A Landau-level droplet of nine spin-polarized fermions at L = 45 with V₁ and V₃ repulsion: bounds from smaller clusters

Nine spin-polarized fermions in the plane are restricted to one Landau level, with orbitals of angular momentum 0, 1, 2, … and total angular momentum L = 45, which leaves 30 states. A pair of relative angular momentum m (odd) has the energy V_m = 1 at m = 1, 0.25 at m = 3 and 0 beyond. Bound the least interaction energy E.

Bounds are rounded outwards (lower ones down, upper ones up), the certificate's constant down, and the first term of each S(x) up. Gaps come from the printed numbers.

The energy is Σ V_m n_m, where n_m ≥ 0 is the mean number of pairs with that m, so conditions on the n_m bound it from below. The m of the 36 pairs sum to 9/2 times the part of L that isn't in the centre of mass, so Σ m n_m ≤ 9·45/2 = 202.5, a mean m ≤ 45/8. That allows n₅ = 36, so it gives only E ≥ 0.

The guiding-centre structure factor at wave number √x is a mean square. Averaged over directions, that says S(x) = 4.5 exp(x/2) + Σ n_m L_m(x) ≥ 0, with Laguerre's L_m. With the first term rounded up, that optimum has S(0.7) ≈ 6.39 + 36·(−0.573) ≈ −14.2. Imposing it at 19 points up to x = 5 gives 8.73, at n₁ ≈ 5.41, n₃ ≈ 13.30, n₅ ≈ 6.26, n₁₁ ≈ 8.76 and n₁₃ ≈ 2.27 (rounded afterwards). The rounded certificate is V_m ≥ 0.7968 − 0.0688 m + 0.591 L_m(0.6) + 0.257 L_m(0.7) + 0.083 L_m(1.5) for m = 1, 3, …, 45, so E ≥ 36·0.7968 − 0.0688·202.5 − 0.591·6.08 − 0.257·6.39 − 0.083·9.53 ≥ 8.72. The unrounded certificate, which isn't printed, proves the stronger 8.73.

Clusters give another bound. Let e_k(M) be the least energy of k particles with angular momentum M. Any k of the nine have the same energy per pair as the whole, and a mean internal M ≤ 45(k − 1)/8, so the lower convex hull of e_k over all M ≤ 45 bounds that energy. Only M near the mean are listed, but the hull also takes in the others, bounded by diagonalization or by the hull for k − 1.
k = 3, mean M ≤ 45/4: for M = 7 to 16, e₃ ≥ 1.0312, 1.0078, 0.3377, 0.3377, 0.3377, 0.0757, 0.0757, 0.0757, 0, 0. The hull rests on M = 9 and 12, so E ≥ (36/3)·[(1/4)·0.3377 + (3/4)·0.0757] ≥ 1.69.
k = 4, mean M ≤ 135/8: for M = 12 to 21, e₄ ≥ 1.8916, 1.7468, 1.1318, 1.1318, 1.1009, 1.0927, 0.5133, 0.5133, 0.4966, 0.4966. The hull rests on M = 14 and 18, so E ≥ (36/6)·[(9/32)·1.1318 + (23/32)·0.5133] ≥ 4.12.
k = 5, mean M ≤ 45/2: for M = 18 to 27, e₅ ≥ 2.784, 2.7429, 2.2654, 2.2654, 1.9401, 1.9257, 1.8592, 1.3589, 1.3589, 1.2719. The hull rests on M = 20 and 25, so E ≥ (36/10)·[(1/2)·2.2654 + (1/2)·1.3589] ≥ 6.52.
k = 6, mean M ≤ 225/8: for M = 24 to 33, e₆ ≥ 4.5327, 3.9542, 3.9542, 3.6079, 3.6079, 3.3333, 2.8238, 2.8238, 2.8011, 2.4931. The hull rests on M = 25 and 30, so E ≥ (36/15)·[(3/8)·3.9542 + (5/8)·2.8238] ≥ 7.79.
k = 7, mean M ≤ 135/4: for M = 29 to 38, e₇ ≥ 6.8123, 6.601, 6.0287, 5.7974, 5.3408, 5.3408, 5.0791, 4.6979, 4.6979, 4.398. The hull rests on M = 33 and 39, so E ≥ (36/21)·[(7/8)·5.3408 + (1/8)·3.9843] ≥ 8.86.
k = 8, mean M ≤ 315/8: for M = 35 to 44, e₈ ≥ 9.0215, 8.6142, 8.6142, 8.2187, 7.9256, 7.4422, 7.2492, 6.8876, 6.8469, 6.6561. The hull rests on M = 36 and 40, so E ≥ (36/28)·[(5/32)·8.6142 + (27/32)·7.4422] ≥ 9.80.

From above, the best single configuration, in the orbitals 1, 2, 3, 4, 5, 6, 7, 8, 9, has n₁, n₃, …, n₁₅ ≈ 9.00, 6.30, 5.75, 5.21, 3.94, 2.73, 1.75, 0.96 and, from all its unrounded n_m, E ≤ 10.58. Diagonalization gives 8.96, 6.16, 6.07, 5.09, 3.88, 2.72, 1.74, 0.97 and E ≤ 10.50.
bound | largest matrix | E ≥ | gap/10.50 | time
pairs | 1 | 0.00 | 100% | –
pairs and S(x) | 1 | 8.73 | 17% | 0.1 s
k = 3 | 21 | 1.69 | 84% | 20 ms
k = 4 | 72 | 4.12 | 61% | 20 ms
k = 5 | 291 | 6.52 | 38% | 80 ms
k = 6 | 811 | 7.79 | 26% | 0.4 s
k = 7 | 733 | 8.86 | 16% | 0.4 s
k = 8 | 230 | 9.80 | 6.7% | 80 ms

For L = 42 to 47, the best of these methods, rerun at each L, put E in [10.79, 11.48], [10.46, 11.16], [10.13, 10.82], [9.80, 10.50], [9.47, 10.42], [9.16, 10.13].